Anticommutation bounds for the Kitaev model on a 15-site fragment of the honeycomb lattice

With Pauli matrices X, Y, Z on 15 sites, H is the sum of
−XᵢXⱼ on i–j = 1–3, 4–7, 5–6, 8–11, 13–14
−2YᵢYⱼ on i–j = 2–4, 3–5, 6–9, 7–8, 10–13, 11–12, 14–15
−ZᵢZⱼ on i–j = 2–3, 5–8, 7–10, 9–12, 11–14
Bound its lowest eigenvalue E₀.

Bounds are rounded outwards (lower ones down, upper ones up). Percentages come from the printed bounds.

The 17 terms alone give E₀ ≥ −10×1 − 7×2 = −24. If strings P anticommute in pairs, (Σ cP)² = Σ c². Split H into such groups, and add up their minima:
  −X₁X₃ − 2Y₃Y₅ − Z₂Z₃ ≥ −√6
  −X₄X₇ − 2Y₂Y₄ ≥ −√5
  −X₅X₆ − 2Y₆Y₉ ≥ −√5
  −X₈X₁₁ − 2Y₇Y₈ − Z₅Z₈ ≥ −√6
  −X₁₃X₁₄ − 2Y₁₄Y₁₅ − Z₁₁Z₁₄ ≥ −√6
  −2Y₁₀Y₁₃ − Z₇Z₁₀ ≥ −√5
  −2Y₁₁Y₁₂ − Z₉Z₁₂ ≥ −√5
So E₀ ≥ −3×√6 − 4×√5 ≥ −16.293.

From above, take a stabilizer state with Y₂Y₄ = Y₃Y₅ = Y₆Y₉ = Y₇Y₈ = Y₁₀Y₁₃ = Y₁₁Y₁₂ = Y₁₄Y₁₅ = +1. The other 10 terms average 0, as each anticommutes with one of these (X₁X₃ with Y₃Y₅, X₄X₇ with Y₂Y₄, X₅X₆ with Y₃Y₅, X₈X₁₁ with Y₇Y₈, X₁₃X₁₄ with Y₁₀Y₁₃, Z₂Z₃ with Y₂Y₄, Z₅Z₈ with Y₃Y₅, Z₇Z₁₀ with Y₇Y₈, …). So E₀ ≤ −7×2 = −14.

A Lanczos vector on 32,768 states certifies E₀ ≤ −15.49417. Relative to that upper bound, the groups are 5.2% off and the stabilizer state 9.6%. A moment bound minimizes ⟨H⟩ requiring only ⟨O†O⟩ ≥ 0, for O in the span of 1 and:
  the 45 single Paulis (17 moments after symmetry): no gain over −24
  the 17 terms, knowing only which anticommute (Lovász): E₀ ≥ −16.252, 4.9% off
  the terms, with their true products (128 moments): E₀ ≥ −16.252, 4.9% off
  + all strings on a site or bond (164 moments): E₀ ≥ −16.252, 4.9% off
  + products of touching terms (360 moments, 0.2 s): E₀ ≥ −15.558, 0.41% off
  + products of any two terms (1636 moments, 3 s): E₀ ≥ −15.49434, 0.0011% off

Uncertified means of each type of term:
term | Lovász | last relaxation | a ground state
XX | 0.428 | 0.328 | 0.328
YY | 0.864 | 0.885 | 0.885
ZZ | 0.402 | 0.293 | 0.293